Three electrons on a ring with a barrier

Three electrons (ħ = m = 1) move in the continuum on a ring of circumference 16, with −8 ≤ x ≤ 8, in the potential v(x) = χ[−0.5, 0.5], where χ is 1 on its interval and 0 elsewhere. They have the softened Coulomb repulsion w(r) = 1/√(r² + 0.25) along the chord r = (16/π)|sin(πΔx/16)|. E is the lowest doublet without flux. What does a flux Φ of half a quantum do?

Bounds, including those on w and one-electron levels, are rounded outwards (lower ones down, upper ones up). Gaps come from the printed numbers.

The lowest one-electron levels are:
Φ | orbital | free wavenumber | energy to first order in v | certified at least
0 | 1 | 0 | 0 + 0.063 | 0.016
0 | 2, 3 | ±(1/8)π | 0.077 + 0.063 ± 0.061 | 0.078, 0.148
0 | 4, 5 | ±(1/4)π | 0.308 + 0.063 ± 0.056 | 0.313, 0.412
½ | 1, 2 | ±(1/16)π | 0.019 + 0.063 ± 0.062 | 0.019, 0.065
½ | 3, 4 | ±(3/16)π | 0.173 + 0.063 ± 0.059 | 0.176, 0.263
Dropping w gives E ≥ 2 × 0.016 + 0.078 = 0.110, and w ≥ w(16/π) ≥ 0.195 for each of three pairs raises that to 0.695.

A preliminary trial state gives E ≤ 1.04. Bazley's inequality w ≥ P[P(w + c)⁻¹P]⁻¹P − c holds for any projection P and shift c > 0. If P keeps the orbital products with energy under the cutoff 1.04 + 3c, all others stay at or above 1.04, and a finite matrix gives the bound. Projected singly, the pairs in the orbitals (1,1,2), even or odd under exchange, would trade means for harmonic means:
pair | number | ⟨w⟩ | 1/⟨1/(w + 0.2)⟩ − 0.2
(1,1) even | 1 | 0.546 | 0.384
(1,2) odd | 1.5 | 0.468 − 0.218 ≈ 0.250 | 0.237
(1,2) even | 0.5 | 0.468 + 0.218 ≈ 0.686 | 0.490
First order is about 0.110 + 0.546 + 1.5 × 0.250 + 0.5 × 0.686 ≈ 1.374. The cutoff 1.64 keeps 116 doublets and gives 1.030. The best trial state's main configurations in the first eight orbitals have these uncertified weights.
orbitals | energy | in that matrix's lowest state | in the best trial state
(1,1,2) | 2 × 0.016 + 0.078 = 0.110 | 0.5212 | 0.5135
(1,2,3) | 0.016 + 0.078 + 0.148 = 0.242 | 0.1504 | 0.1505
(2,3,3) | 0.078 + 2 × 0.148 = 0.374 | 0.1403 | 0.1416
(1,1,4) | 2 × 0.016 + 0.313 = 0.345 | 0.0533 | 0.0538
(1,3,4) | 0.016 + 0.148 + 0.313 = 0.477 | 0.0482 | 0.0493
(1,2,5) | 0.016 + 0.078 + 0.412 = 0.506 | 0.0364 | 0.0373
(2,3,5) | 0.078 + 0.148 + 0.412 = 0.638 | 0.0132 | 0.0140
all others | – | 0.0370 | 0.0400

Rayleigh–Ritz gives upper bounds, and gaps are relative to w's effect, 0.922.
c | cutoff | states | lower | upper | gap | time
0.2 | 1.64 | 116 | 1.0309 | 1.0330 | 0.23% | 50 ms
0.7 | 3.14 | 329 | 1.03185 | 1.03238 | 0.057% | 0.12 s
2 | 7.04 | 1165 | 1.032154 | 1.032238 | 0.0091% | 0.87 s
So 1.032154 ≤ E ≤ 1.032238. The trial state has ⟨Σw⟩ ≈ 0.787 and largest natural occupations 1.420, 0.971, 0.519, 0.059.

The same method encloses the other states.
state | bound without w | main orbitals and weight | lower | upper | minus E
lowest quartet at Φ = 0 | 0.242 | (1,2,3), 95% | 1.032048 | 1.032080 | [−0.000190, −0.000074]
lowest doublet at Φ = ½ | 0.103 | (1,1,2), 52% | 1.024689 | 1.024774 | [−0.007549, −0.007380]
lowest quartet at Φ = ½ | 0.260 | (1,2,3), 94% | 1.048155 | 1.048187 | [0.015917, 0.016033]
The flux lowers the ground state by between 0.007274 and 0.007391. The ground state is a quartet at Φ = 0 and a doublet at Φ = ½.

Other repulsions give:
w | ground state at Φ = 0 | at Φ = ½ | shift
0.1/√(r² + 0.25) | doublet [0.23106, 0.23117] | doublet [0.22474, 0.22485] | [−0.00643, −0.00621]
0.25/√(r² + 0.25) | doublet [0.39047, 0.39073] | doublet [0.38391, 0.38419] | [−0.00682, −0.00628]
0.5/√(r² + 0.25) | doublet [0.62189, 0.62255] | doublet [0.61478, 0.61543] | [−0.00777, −0.00646]
1.5/√(r² + 0.25) | quartet [1.41165, 1.41173] | doublet [1.41041, 1.41055] | [−0.00132, −0.00110]